Certifying the spin gap of the cation of bicyclo[6.2.0]decapentaene in the Hubbard model

The neutral parent is C₁₀H₈, with the SMILES C1=CC=CC2=C(C=C1)C=C2. Its 10 carbons, numbered in that order, have one π orbital each, and the 11 bonds are 1–2–…–8, 9–10, 1–8, 5–10 and 6–9. The Hamiltonian is H = −t Σ hᵢⱼ + U Σ nᵢ↑nᵢ↓, where hᵢⱼ = Σσ (c†ᵢσ cⱼσ + h.c.) hops along a bond. Here t = 1 and U = 6, so energies are in units of t.

For nine π electrons in this finite lattice model, E(S) is the lowest energy with total spin S. Which spin lies lowest, and by how much?

Bounds are rounded outwards (lower ones down, upper ones up). Gaps and ratios come from the rounded numbers.

The Hückel levels are ±2.335, ±1.715, ±1.450, ±0.661 and ±0.261, so nine free electrons leave an open shell, with one in the orbital at −0.261. Atom by atom, the frontier orbital is (0.28, −0.28, −0.35, 0.19, 0.40, −0.40, −0.19, 0.35, −0.32, 0.32) at −0.261. The table has the first four of the five possible spins.

S | multiplets | free electrons | E(S) ≤ (Lanczos vector)
1/2 | 27,720 | −12.58 | −5.760
3/2 | 19,800 | −11.66 | −5.410
5/2 | 4,950 | −9.55 | −4.676
7/2 | 440 | −6.39 | −3.524

The trial states suggest Δ = E(3/2) − E(1/2) ≈ 0.350, but a positive lower bound on Δ needs a lower bound on E(3/2) above −5.760. We minimize ⟨H⟩ over moments for which ⟨A†B⟩ is a positive semidefinite matrix, and verify the dual solution in interval arithmetic. The sector enters as ⟨A†Z⟩ = 0 for Z = Σnᵢ − 9 and the total Sᶻ − S and S⁺, which annihilate a multiplet's top state. Moments are averaged over the symmetry (1↔2, 3↔8, 4↔7, 5↔6, 9↔10). Rung 0 draws A and B from 1, cᵢσ, nᵢ, nᵢ↑nᵢ↓, cᵢ↑cᵢ↓ and the spins Sᵢ, and each later rung adds a family, all together with adjoints, spin-rotated images and i ↔ j.

rung | added | moments | seconds | E(1/2) ≥ | E(3/2) ≥ | Δ ≥ | Δ ≤
0 | – | 325 and 325 | 0.3 | −12.582 | −11.661 | −5.901 | 7.172
1 | nᵢ↓cᵢ↑ on the 10 atoms | 465 and 465 | 0.4 | −7.445 | −7.034 | −1.274 | 2.035
2 | Sᶻᵢcⱼ↑ + S⁻ᵢcⱼ↓ on the 11 bonds | 1052 and 1052 | 2.6 | −6.699 | −6.224 | −0.464 | 1.289
3 | Sᶻᵢcₖ↑ + S⁻ᵢcₖ↓ on the 12 pairs i, k two bonds apart | 2180 and 2180 | 16 | −6.475 | −6.110 | −0.350 | 1.065
4 | c†ᵢσ cⱼσ′ and cᵢσ cⱼσ′ on the 11 bonds | 2936 and 2936 | 32 | −6.465 | −6.086 | −0.326 | 1.055
5 | nᵢcⱼ↑ on the 11 bonds | 4157 and 4157 | 85 | −6.379 | −5.972 | −0.212 | 0.969
6 | Sᵢ×Sⱼ on the 11 bonds | 4427 and 4427 | 92 | −6.378 | −5.970 | −0.210 | 0.968

No rung proves Δ > 0: the last leaves 0.560 between the bounds on E(3/2), which is 1.6 times the expected gap. The differences of each rung's two lower bounds, 0.411, 0.475, 0.365, 0.379, 0.407 and 0.408 from rung 1 on, are only estimates. At rung 3, a rotation-invariant mixture with only ⟨S²⟩ ≥ 15/4 has 1043 moments and gives E(3/2) ≥ −6.501, a loss of 0.391. Keeping Sᶻ = 3/2 but dropping the condition on S⁺ gives −6.110, with no loss at these digits.

Some uncertified moments at rung 6, beside the symmetry-averaged trial states', are:

moment | S = 1/2, optimum | S = 1/2, trial | S = 3/2, optimum | S = 3/2, trial
⟨Sᶻ₁⟩ | 0.037 | 0.035 | 0.124 | 0.115
⟨Sᶻ₃⟩ | 0.049 | 0.089 | 0.121 | 0.131
⟨Sᶻ₄⟩ | 0.028 | −0.002 | 0.130 | 0.064
⟨Sᶻ₅⟩ | 0.053 | 0.085 | 0.129 | 0.191
⟨Sᶻ₉⟩ | 0.083 | 0.043 | 0.246 | 0.249
⟨h₁₂⟩ | 0.892 | 0.849 | 0.842 | 0.865
⟨h₁₈⟩ | 0.895 | 0.885 | 0.839 | 0.714
⟨h₃₄⟩ | 0.894 | 0.810 | 0.849 | 0.914
⟨h₄₅⟩ | 0.899 | 0.920 | 0.801 | 0.725
⟨h₅₆⟩ | 0.626 | 0.547 | 0.698 | 0.680
⟨h₅,₁₀⟩ | 0.741 | 0.623 | 0.688 | 0.598
⟨h₉,₁₀⟩ | 0.780 | 0.876 | 0.607 | 0.666
electrons per orbital at −1.450 | 1.660 | 1.646 | 1.602 | 1.622
electrons per orbital at −0.661 | 1.409 | 1.476 | 1.162 | 0.993
electrons per orbital at −0.261 | 1.099 | 0.885 | 0.994 | 0.974
electrons per orbital at 0.261 | 0.508 | 0.369 | 0.744 | 0.923
electrons per orbital at 0.661 | 0.308 | 0.435 | 0.540 | 0.363

For other values of U the first rungs give these lower bounds on Δ.

U | E(1/2) ≤ | E(3/2) ≤ | difference | rung 1 | rung 2 | rung 3
1 | −10.741 | −9.987 | 0.754 | 0.573 | 0.660 | 0.687
2 | −9.219 | −8.588 | 0.631 | 0.069 | 0.354 | 0.414
4 | −7.055 | −6.592 | 0.463 | −0.782 | −0.159 | −0.067
8 | −4.963 | −4.695 | 0.268 | −1.542 | −0.625 | −0.492
16 | −3.604 | −3.509 | 0.095 | −1.855 | −0.828 | −0.650